A correlation in the hard-core lattice gas on a two-dimensional net with coordination 6

The infinite net has sites A, B and C in each cell (x,y). The bonds are A–A(0,1), A–B(−1,−1), A–B(−1,1), A–C, A–C(0,−1), B–B(0,1), B–C, B–C(0,−1), C–C(0,1) and their translates, where a bare letter means cell 0. Each site holds n = 0 or 1 particles. The Boltzmann weight has a factor (1 − nᵢnⱼ) for each bond and (1/2)^nᵢ for each site. Bound ⟨nᵢnⱼ⟩ on sites A and B(−1,−2), averaged over the lattice's symmetries, in any periodic Gibbs state.

Bounds are rounded outwards (lower ones down, upper ones up), and the gaps between them come from the printed numbers.

Averaging over lattice symmetries keeps a state Gibbs. In a Gibbs state any finite set of free sites has Boltzmann probabilities given its boundary (the Dobrushin–Lanford–Ruelle equations), but the boundary's distribution is unknown. So any quantity's average lies between its least and greatest conditional mean, and terms that average to zero by symmetry may be added to it first. The tables give these conditional means, with one boundary state for each distinct row of means, and in each ⟨X⟩ is the wanted average. Boundary states that break an exclusion, or leave the free sites no allowed state, cannot occur and are left out.

Let site 0 = A be free, with the boundary 1 = A(0,1), 2 = A(0,−1), 3 = B(−1,−1), 4 = B(−1,1), 5 = C, 6 = C(0,−1). Take X = (n₁n₃ + n₂n₄)/2, Y = n₀ and V = (n₁ + n₂)/2. By symmetry ⟨Y⟩ = ⟨V⟩.
boundary | odds 0:1 | X | Y | V | X + (3/4)(Y − V)
000000 | 2:1 | 0 | 1/3 | 0 | 1/4
000001 | 1:0 | 0 | 0 | 0 | 0
010000 | 1:0 | 0 | 0 | 1/2 | −0.375
010100 | 1:0 | 1/2 | 0 | 1/2 | 0.125
110000 | 1:0 | 0 | 0 | 1 | −0.750
110100 | 1:0 | 1/2 | 0 | 1 | −0.250
111100 | 1:0 | 1 | 0 | 1 | 1/4
X is least at 000000, 000001 and two other rows, so ⟨X⟩ ≥ 0. X + (3/4)(Y − V) is greatest at 000000 and 111100, so ⟨X⟩ ≤ 1/4.

Using every such identity gives a linear program for the boundary states' probabilities. Each row below adds one set of free sites, which replaces any that it contains. Gaps are relative to |⟨nᵢnⱼ⟩|, which is 0.0300 at the last row's midpoint.
region added | unknowns | ⟨nᵢnⱼ⟩ ≥ | ⟨nᵢnⱼ⟩ ≤ | gap | time
each single site | 26 | 0.000 | 0.250 | 833% | 0.02 s
C, C(0,1) | 38 | 0.000 | 0.250 | 833% | 0.02 s
C(0,−1), A | 104 | 0.000 | 0.188 | 627% | 0.05 s
A, A(0,1) | 151 | 0.000 | 0.049 | 163% | 0.09 s
C(0,−1), A, C | 123 | 0.000 | 0.049 | 163% | 0.05 s
C, C(0,1), C(0,2) | 163 | 0.000 | 0.049 | 163% | 0.08 s
B(−1,0), A, B(−1,1), A(0,1) | 171 | 0.000 | 0.049 | 163% | 0.08 s
B(−1,0), C(−1,0), A, B(−1,1), A(0,1) | 260 | 0.000 | 0.049 | 163% | 0.2 s
B(−1,0), A, B(−1,1), A(0,1), B(−1,2), A(0,2) | 383 | 0.019 | 0.049 | 100% | 0.5 s
B(−1,0), C(−1,0), A, B(−1,1), A(0,1), B(−1,2), A(0,2) | 830 | 0.022 | 0.038 | 53% | 4 s

In row 9, the range is [0.000, 0.090] from one region and its own symmetries alone, [0.001, 0.055] with identities between single sites and [0.017, 0.049] with some of those between pairs. The largest shifts, in total variation, that each neighbour alone can cause in a site's distribution sum to as much as 6×1/3 = 2.00, so Dobrushin's criterion does not apply. With the weight (1/2)^(nᵢ) changed to w^(nᵢ), row 9 gives [0.009, 0.016] at w = 1/5, [0.014, 0.031] at w = 1/3, [0.023, 0.067] at w = 2/3 and [0.025, 0.080] at w = 4/5.